Lowest level of a dodecomino with free, repulsive and attractive walls

· · A B ·
· C D E F
G H I J ·
· K L · ·

In the union of these 12 unit squares, a particle has the energy ∫|∇ψ|² + ∮αψ², so that ∂ψ/∂n + αψ = 0 on the boundary. Here α = −0.5 along the top of AB and the top of F; α = 3 along the left of G, the right of B and the right of F; and α = 0 (free, or Neumann) on every other wall. Bound the lowest eigenvalue λ, in the continuum, and decide its sign. How does λ respond to a change of one wall?

Bounds are rounded outwards (lower ones down, upper ones up). Gaps come from the printed numbers.

A constant ψ gives λ ≤ (3×3 − 0.5×3)/12 = 5/8. Along a straight run of squares, the energy per unit probability is at least the lowest level of an interval with the same length and end coefficients.

direction | runs | length | α at the ends | level ≥
along x | AB | 2 | 0, 3 | 0.4553
along x | CDEF, GHIJ | 4 | 0, 3 | 0.1314
along x | KL | 2 | 0, 0 | 0
along y | ADIL | 4 | −0.5, 0 | −0.2667
along y | BEJ | 3 | −0.5, 0 | −0.2923
along y | CHK | 3 | 0, 0 | 0
along y | F | 1 | −0.5, 0 | −0.5956
along y | G | 1 | 0, 0 | 0

No square's two runs are cheaper than F's, so slicing gives λ ≥ −0.4642.

From above, try a piecewise bilinear ψ with these corner values:

 ·  · 19 15  4  ·
 · 10 11 10  5  2
 2  8 10  9  7  1
 2  7  9  9  9  ·
 ·  9  9  9  ·  ·

Summed over A to L, ∫|∇ψ|² = (300 + 444 + 28 + 12 + 84 + 132 + 184 + 30 + 4 + 16 + 16 + 0)/6 = 625/3 and ∫ψ² = (6954 + 2814 + 3436 + 3606 + 2202 + 570 + 904 + 2616 + 3082 + 2608 + 2608 + 2916)/36 = 8579/9. The integral of ψ² is 1211/3 where α = −0.5 and 80/3 where α = 3. So λ ≤ 1557/17158 ≤ 0.09075.

Hersch's method gives each shared edge its own number p, and adds p∫ψ² over that edge to the energy on one side and −p∫ψ² on the other, which changes nothing in total. Each square then separates into intervals with these Robin coefficients at their ends (α at walls), and λ is at least the lowest square's level. The table gives each interval's two coefficients and its ground state, with rounded constants and coordinates measured within the square, and adds up the exact levels, each rounded down.

square | x ends: ground state | y ends: ground state | level ≥
A | (0, 0.43): cos(0.612x) | (0.37, −0.5): cosh(0.574y + 0.77) | 0.3748 − 0.3290 = 0.0458
B | (−0.43, 3): sin(0.821(1−x) + 0.27) | (−0.03, −0.5): cosh(0.788y − 0.038) | 0.6744 − 0.6204 = 0.0540
C | (0, −0.2): cosh(0.463x) | (0.29, 0): cos(0.514(1−y)) | −0.2141 + 0.2640 = 0.0499
D | (0.2, 0.23): cos(0.644x − 0.30) | (0.07, −0.37): cosh(0.601y + 0.12) | 0.4148 − 0.3612 = 0.0536
E | (−0.23, 0.44): cos(0.319x + 0.62) | (−0.08, 0.03): cosh(0.231(1−y) + 0.13) | 0.1016 − 0.0533 = 0.0483
F | (−0.44, 3): sin(0.809(1−x) + 0.26) | (0, −0.5): cosh(0.772y) | 0.6550 − 0.5956 = 0.0594
G | (3, −0.72): sin(0.261x + 0.087) | (0, 0): 1 | 0.0680
H | (0.72, −0.06): cos(0.709x − 0.79) | (−0.14, −0.29): cosh(0.673y − 0.21) | 0.5023 − 0.4524 = 0.0499
I | (0.06, 0.03): cos(0.299x − 0.20) | (0.03, −0.07): cosh(0.207y + 0.15) | 0.0891 − 0.0427 = 0.0464
J | (−0.03, 0): cosh(0.174(1−x)) | (0, 0.08): cos(0.279y) | −0.0304 + 0.0779 = 0.0475
K | (0, −0.08): cosh(0.287x) | (0, 0.14): cos(0.366y) | −0.0822 + 0.1337 = 0.0515
L | (0.08, 0): cos(0.279(1−x)) | (0, −0.03): cosh(0.174y) | 0.0779 − 0.0304 = 0.0475

Hence λ ≥ 0.0458, set by A. Subdividing tightens this. Each row below uses the optimal p on its grid for the lower bound, and Rayleigh–Ritz with piecewise biquadratic functions for the upper one. The best trial state's kinetic energy is 0.231. Graded parts grow as 1:3:5:… from both ends.

parts per side | numbers p | functions | lower | upper | gap/kinetic energy | time
1 | 15 | 67 | 0.0497 | 0.0663 | 7.2% | 7 ms
2 equal | 78 | 229 | 0.0570 | 0.0643 | 3.2% | 20 ms
4 graded | 348 | 841 | 0.0611 | 0.0633 | 0.95% | 40 ms
8 graded | 1464 | 3217 | 0.06246 | 0.06302 | 0.24% | 0.1 s
16 graded | 6000 | 12577 | 0.06283 | 0.06298 | 0.065% | 0.6 s

The attraction is too weak to pull λ below zero, which the printed certificate is the first to prove.

With a single wall changed, the same two methods give these enclosures of λ, for seven of the 16 walls.

wall | α | lower | upper
top of F | −0.5 → 0 | 0.07206 | 0.07225
top of AB | −0.5 → 0 | 0.1687 | 0.1690
right of F | 3 → 0 | −0.03043 | −0.02954
right of B | 3 → 0 | −0.1586 | −0.1583
left of G | 3 → 0 | 0.01112 | 0.01128
top of G | 0 → ∞ | 0.1134 | 0.1177
bottom of KL | 0 → ∞ | 0.1548 | 0.1553